The equation of state of the two-orbital Kanamori model on the two-leg ladder with flux π

Spin-½ electrons move on an infinite one-dimensional lattice with sites A and B in each cell. Each site i also has a second orbital, labelled i′. Each cell's bonds, with the far end's cell offset in brackets, are of two types:
  α: A–A(1), with t = 1, t′ = 0.2; B–B(1), with t = −1, t′ = −0.2
  β (rungs): A–B, with t = 2, t′ = 0.4
Each site has three bonds.

  H = Σ_bonds [−t T_ij − t′ T_i′j′] + Σ_sites [U d_i + U₂ d_i′ + U′ n_i n_i′ − J_H(2 S_i·S_i′ + (1/2) n_i n_i′ − P_ii′)],

with T_ij = Σ_σ (c†_iσ c_jσ + h.c.), n_i = n_i↑ + n_i↓, d_i = n_i↑ n_i↓, S_i the spin at i and P_ij = c†_i↑ c†_i↓ c_j↓ c_j↑ + h.c. Here U = 4, U₂ = 4, U′ = 3.2 and J_H = 0.4. Let e(n) be the ground-state energy per site at n electrons per site. What do bounds on it prove about the chemical potential, the charge gap at n = 5/2 and phase separation?

Bounds are rounded outwards (lower ones down, upper ones up), and a tiny safety margin can shift even round values. Percentages come from the printed numbers.

Lower bounds come from Anderson's argument. In a symmetry-averaged state equivalent terms have equal means, so one cell of H − μ Σ (n_i + n_i′) has the same mean as any cluster operator h with the same total coefficient for each type of term. That mean is at least the lowest level of h over all particle numbers, or the sum of these if several clusters share h. All sites are equivalent. Symmetries may change signs of c, so within a type a hopping on a bond of opposite t counts with a minus sign. The coefficients are optimized on the sites A0 B0 (I) and A0 A1 (II), and then on A0 A1 B1 A2, there with T_ij and S_i·S_j allowed on further pairs, in 11 s a point. Sites are named by position, so B1 is site B of cell 1. Upper bounds are from matrix-product states of bond dimension up to 56. The gap between the two is given relative to the energy that the upper bound gains over uncorrelated sites, filled at random so as to minimize just the on-site terms.

At n = 5/2, with sites numbered from 1 as listed, the coefficients on two sites, at μ = 7.26, round to
  h on I = −2 T_12 − 0.4 T_1′2′ + 0.52(P_11′ + P_22′)/2 − 0.8(S_1·S_1′ + S_2·S_2′)/2 + 4(d_1 + d_2)/2 + 2.3(d_1′ + d_2′)/2 + 3(n_1 n_1′ + n_2 n_2′)/2 − 4.87(n_1 + n_2)/2 − 5.37(n_1′ + n_2′)/2.
  h on II = −2 T_12 − 0.4 T_1′2′ + 0.28(P_11′ + P_22′)/2 − 0.8(S_1·S_1′ + S_2·S_2′)/2 + 4(d_1 + d_2)/2 + 5.7(d_1′ + d_2′)/2 + 3(n_1 n_1′ + n_2 n_2′)/2 − 9.65(n_1 + n_2)/2 − 9.15(n_1′ + n_2′)/2.
With 0, 1, 2, … electrons the lowest levels are about 0.00, −4.44, −8.00, −9.73, −10.939, −10.950, −10.44, −6.75, −2.18 on I; 0.00, −6.83, −12.77, −16.40, −19.18, −19.698, −19.38, −18.08, −15.90 on II. The proved minima give e ≥ [−10.9501 − 19.6985 + 7.26 × 5]/2 ≥ 2.825.

The table's other lower bounds, including all those on 4 sites, come from separate certificates that are not shown. Unless stated otherwise, what follows uses the better lower bound in each row. Each certificate holds at every density, as a line of slope μ below e(n).
n | lower bound, 2 sites | lower bound, 4 sites | upper bound | uncorrelated sites | gap | the better bound's line
1/2 | −2.001 | −1.811 | −1.232 | 0 | 47% | −1.207 − 1.208n
1 | −3.127 | −1.685 | −1.594 | 0 | 5.7% | −2.911 + 1.226n
3/2 | −2.175 | −0.666 | −0.502 | 1.400 | 8.6% | −5.019 + 2.902n
2 | −0.487 | 1.193 | 1.262 | 2.800 | 4.5% | −8.809 + 5.001n
5/2 | 2.825 | 4.334 | 4.498 | 6.400 | 8.6% | −13.406 + 7.096n
3 | 6.873 | 8.315 | 8.406 | 10.000 | 5.7% | −18.007 + 8.774n
7/2 | 12.999 | 13.189 | 13.768 | 15.000 | 47% | −26.942 + 11.466n
Exactly, e(0) = 0 and e(4) = 20.

Since e is convex, its slopes on either side of n lie between those of any chords to a lower and a higher density. The best chords give:
  n = 1/2: μ ≥ (−1.811 − 0)/0.5 ≥ −3.63 and μ ≤ (−1.594 + 1.811)/0.5 ≤ 0.44
  n = 1: μ ≥ (−1.685 + 1.232)/0.5 ≥ −0.91 and μ ≤ (−0.502 + 1.685)/0.5 ≤ 2.37
  n = 3/2: μ ≥ (−0.666 + 1.594)/0.5 ≥ 1.85 and μ ≤ (1.262 + 0.666)/0.5 ≤ 3.86
  n = 2: μ ≥ (1.193 + 0.502)/0.5 ≥ 3.39 and μ ≤ (4.498 − 1.193)/0.5 ≤ 6.61
  n = 5/2: μ ≥ (4.334 − 1.262)/0.5 ≥ 6.14 and μ ≤ (8.406 − 4.334)/0.5 ≤ 8.15
  n = 3: μ ≥ (8.315 − 4.498)/0.5 ≥ 7.63 and μ ≤ (13.768 − 8.315)/0.5 ≤ 10.91
  n = 7/2: μ ≥ (13.189 − 8.406)/0.5 ≥ 9.56 and μ ≤ (20 − 13.189)/0.5 ≤ 13.63
The charge gap at n = 5/2, the jump of the slope, is at most 8.15 − 6.14 = 2.01. Chords cannot show that it is positive.

If two densities coexist, e is linear between them. That rules out these pairs, and any that enclose them:
  0 and 1: mixed with weights 1/2 and 1/2, they have energy at least −0.843, but e(1/2) ≤ −1.232;
  1/2 and 3/2: mixed with weights 1/2 and 1/2, they have energy at least −1.239, but e(1) ≤ −1.594;
  1 and 2: mixed with weights 1/2 and 1/2, they have energy at least −0.246, but e(3/2) ≤ −0.502;
  3/2 and 5/2: mixed with weights 1/2 and 1/2, they have energy at least 1.834, but e(2) ≤ 1.262;
  2 and 3: mixed with weights 1/2 and 1/2, they have energy at least 4.754, but e(5/2) ≤ 4.498;
  5/2 and 7/2: mixed with weights 1/2 and 1/2, they have energy at least 8.761, but e(3) ≤ 8.406;
  3 and 4: mixed with weights 1/2 and 1/2, they have energy at least 14.157, but e(7/2) ≤ 13.768.

At a given μ the density minimizes e − μn. A line a + sn and a trial value Φ of e − μn then require a + (s − μ)n ≤ Φ.
  At μ = 1.5 the state with n = 1 reaches −3.094, so n ≥ (−3.094 + 1.207)/(−1.208 − 1.5) ≥ 0.69 and n ≤ (−3.094 + 5.019)/(2.902 − 1.5) ≤ 1.38.
  At μ = 4 the state with n = 2 reaches −6.738, so n ≥ (−6.738 + 5.019)/(2.902 − 4) ≥ 1.56 and n ≤ (−6.738 + 8.809)/(5.001 − 4) ≤ 2.07.
  At μ = 6.5 the state with n = 5/2 reaches −11.752, so n ≥ (−11.752 + 8.809)/(5.001 − 6.5) ≥ 1.96 and n ≤ (−11.752 + 18.007)/(8.774 − 6.5) ≤ 2.76.
  At μ = 9 the state with n = 3 reaches −18.594, so n ≥ (−18.594 + 13.406)/(7.096 − 9) ≥ 2.72 and n ≤ (−18.594 + 26.942)/(11.466 − 9) ≤ 3.39.